Ground-state bootstrap of coupled anharmonic modes

On the whole of ℝ³, with ħ = 1, H = ½(p_x² + p_y² + p_z²) + V and
  V = 0.5x² + 0.5x⁴ + 0.5y² + y⁴ + 0.5z² + z⁴ + 0.5x²z − 0.1xz + 0.5y²z².
Bound the ground energy E₀ on both sides.

Bounds, including derived ones, are rounded outwards (lower ones down, upper ones up). Widths and growth factors come from the printed numbers, and keep two significant digits.

The ground state is invariant under y → −y. The partial derivatives of V are
  V_x = 2x³ + xz + x − 0.1z
  V_y = 4y³ + yz² + y
  V_z = y²z + 4z³ + 0.5x² − 0.1x + z
Stationarity, ⟨[H, O]⟩ = 0, gives
  O = xp_x: ⟨p_x²⟩ = 2⟨x⁴⟩ + ⟨x²z⟩ + ⟨x²⟩ − 0.1⟨xz⟩
  O = yp_y: ⟨p_y²⟩ = 4⟨y⁴⟩ + ⟨y²z²⟩ + ⟨y²⟩
  O = zp_z: ⟨p_z²⟩ = ⟨y²z²⟩ + 4⟨z⁴⟩ + 0.5⟨x²z⟩ − 0.1⟨xz⟩ + ⟨z²⟩
  O = p_x: 2⟨x³⟩ + ⟨xz⟩ + ⟨x⟩ − 0.1⟨z⟩ = 0
  O = p_z: ⟨y²z⟩ + 4⟨z³⟩ + 0.5⟨x²⟩ − 0.1⟨x⟩ + ⟨z⟩ = 0
So E₀ = ⟨ε⟩, with ε = 1.5x⁴ + 3y⁴ + 1.5y²z² + 3z⁴ + 1.25x²z + x² − 0.2xz + y² + z².

Every state has ⟨O†O⟩ ≥ 0, and the ground state also has ⟨O†[H, O]⟩ ≥ 0, as O cannot lower its energy. For O = ∂_x + W, with a polynomial W, these are ⟨P⟩ ≥ 0 and ⟨N⟩ ≥ 0, where
  P = xV_x + W² − W_x, N = ½V_xx − 2WV_x + 0.5|∇W|², and likewise in the other variables.

From below:
  O = ∂_x + 1.3x: P₁ = 2x⁴ + x²z + 2.69x² − 0.1xz − 1.3
  O = ∂_y + 1.6y: P₂ = 4y⁴ + y²z² + 3.56y² − 1.6
  O = ∂_z + 1.6z + 0.3x² − 0.1z²: P₃ = 0.09x⁴ − 0.06x²z² + y²z² + 4.01z⁴ + 1.46x²z − 0.32z³ − 0.1xz + 3.56z² + 0.2z − 1.6
  ε − 0.5P₁ − 0.5P₂ − 0.5P₃ = 0.455x⁴ + 0.03x²z² + y⁴ + 0.5y²z² + 0.995z⁴ + 0.02x²z + 0.16z³ − 0.345x² − 0.1xz − 0.78y² − 0.78z² − 0.1z + 2.25
This equals 1.87 + vᵀGv, where the positive pivots of G's Gaussian elimination show that it is a sum of squares:
  v = (z², y², xz, x², z, 1), G = [0.995, 0.25, 0, −0.06, 0.08, −0.41; 0.25, 1, 0, 0, 0, −0.39; 0, 0, 0.15, 0, 0, −0.05; −0.06, 0, 0, 0.455, 0.01, −0.1725; 0.08, 0, 0, 0.01, 0.04, −0.05; −0.41, −0.39, −0.05, −0.1725, −0.05, 0.38], pivots ≈ 1.0, 0.94, 0.15, 0.45, 0.033, 0.016
Hence E₀ ≥ 1.87.

From above:
  O = ∂_x + 2x: N₄ = −8x⁴ − 4x²z − x² + 0.4xz + 0.5z + 2.5
  O = ∂_y + 2.5y: N₅ = −20y⁴ − 5y²z² + y² + 0.5z² + 3.625
  O = ∂_z + 2.6z: N₆ = −5.2y²z² − 20.8z⁴ − 2.6x²z + 0.52xz + 0.5y² + 0.8z² + 3.88
  −ε − 0.3N₄ − 0.2N₅ − 0.2N₆ = 0.9x⁴ + y⁴ + 0.54y²z² + 1.16z⁴ + 0.47x²z − 0.7x² − 0.024xz − 1.3y² − 1.26z² − 0.15z − 2.251
This equals −3.08 + vᵀGv:
  v = (z², y², xz, x², z, 1), G = [1.16, 0.27, 0, −0.02, 0, −0.68; 0.27, 1, 0, 0, 0, −0.65; 0, 0, 0.04, 0, 0, −0.012; −0.02, 0, 0, 0.9, 0.235, −0.35; 0, 0, 0, 0.235, 0.1, −0.075; −0.68, −0.65, −0.012, −0.35, −0.075, 0.829], pivots ≈ 1.2, 0.94, 0.040, 0.90, 0.039, 0.016
Hence E₀ ≤ 3.08.

Give weight 1 to x, y and z and weight 2 to each momentum. Both conditions, for all O up to a total weight, and stationarity, for products of two such O, form a semidefinite program in the moments. Its least and greatest ⟨H⟩ bound E₀, and its duals are checked exactly. The width between the bounds is relative to the zero-point energy, E₀ − min V ≈ 2.33.

constraints | free moments | lower | upper | width | seconds
⟨V⟩ with position moments only | 21 | −0.0001 | none | — | 0.02
weight 2, without ⟨O†[H, O]⟩ ≥ 0 | 18 | 1.94 | none | — | 0.03
weight 2 (13 operators) | 28 | 1.94 | 2.99 | 0.45 | 0.05
weight 3 (32 operators) | 78 | 2.3277 | 2.366 | 0.016 | 0.4
weight 4 (71 operators) | 149 | 2.330520 | 2.33097 | 1.9×10⁻⁴ | 4
weight 5 (140 operators) | 297 | 2.33053287 | 2.33053326 | 1.7×10⁻⁷ | 63

Trial states give E₀ ≤ 2.3330 (Hartree product) and E₀ ≤ 2.33053290 (24 oscillator states a variable). The bootstrap's upper bound passes the first at weight 4.

With constraints left out at weight 3, each bound's distance from the opposite end of the best interval, [2.33053287, 2.33053290], grows by the factor in brackets:

restriction | lower | upper
no O above weight 2 mixes variables | 2.311 (×6.9) | 2.374 (×1.2)
⟨O†O⟩ only without momenta | 0.99 (×470) | 2.94 (×17)
⟨O†[H, O]⟩ ≥ 0 only to weight 2, stationarity kept | 1.94 (×140) | 2.99 (×19)
no O of weight 3 acts on y | 2.17 (×57) | 2.60 (×7.6)
no O of weight 3 acts on z | 2.17 (×57) | 2.62 (×8.2)

The same constraints bound other means. The further columns are uncertified.

mean of | certified at weight 3 | a loose optimum at weight 2, without ⟨O†[H, O]⟩ ≥ 0 | Hartree product state
x | [−0.009, 0.003] | −0.0038 | −0.0015
z | [−0.046, −0.033] | −0.038 | −0.039
x² | [0.3022, 0.3115] | 0.38 | 0.31
y² | [0.2443, 0.2527] | 0.31 | 0.25
z² | [0.2461, 0.2551] | 0.31 | 0.25
xz | [0.0006, 0.0083] | 0.0086 | 0 within 10⁻⁴
y²z² | [0.059, 0.070] | 0.098 | 0.063
x⁴ | [0.263, 0.276] | 0.15 | 0.26
p_x² | [0.818, 0.835] | 0.66 | 0.82

The covariance of x and z is in [0.0001, 0.0085], so they are correlated. O = y has zero mean, ⟨O[H, O]⟩ ≤ 0.5001 and ⟨O²⟩ ≥ 0.2443, so E₁ − E₀ ≤ 2.048 (diagonalization gives 1.607). The harmonic approximation min V + ½Σω, with min V ≈ 0 and ω ≈ 0.95, 1, 1.05, gives 1.5, which is provably too low.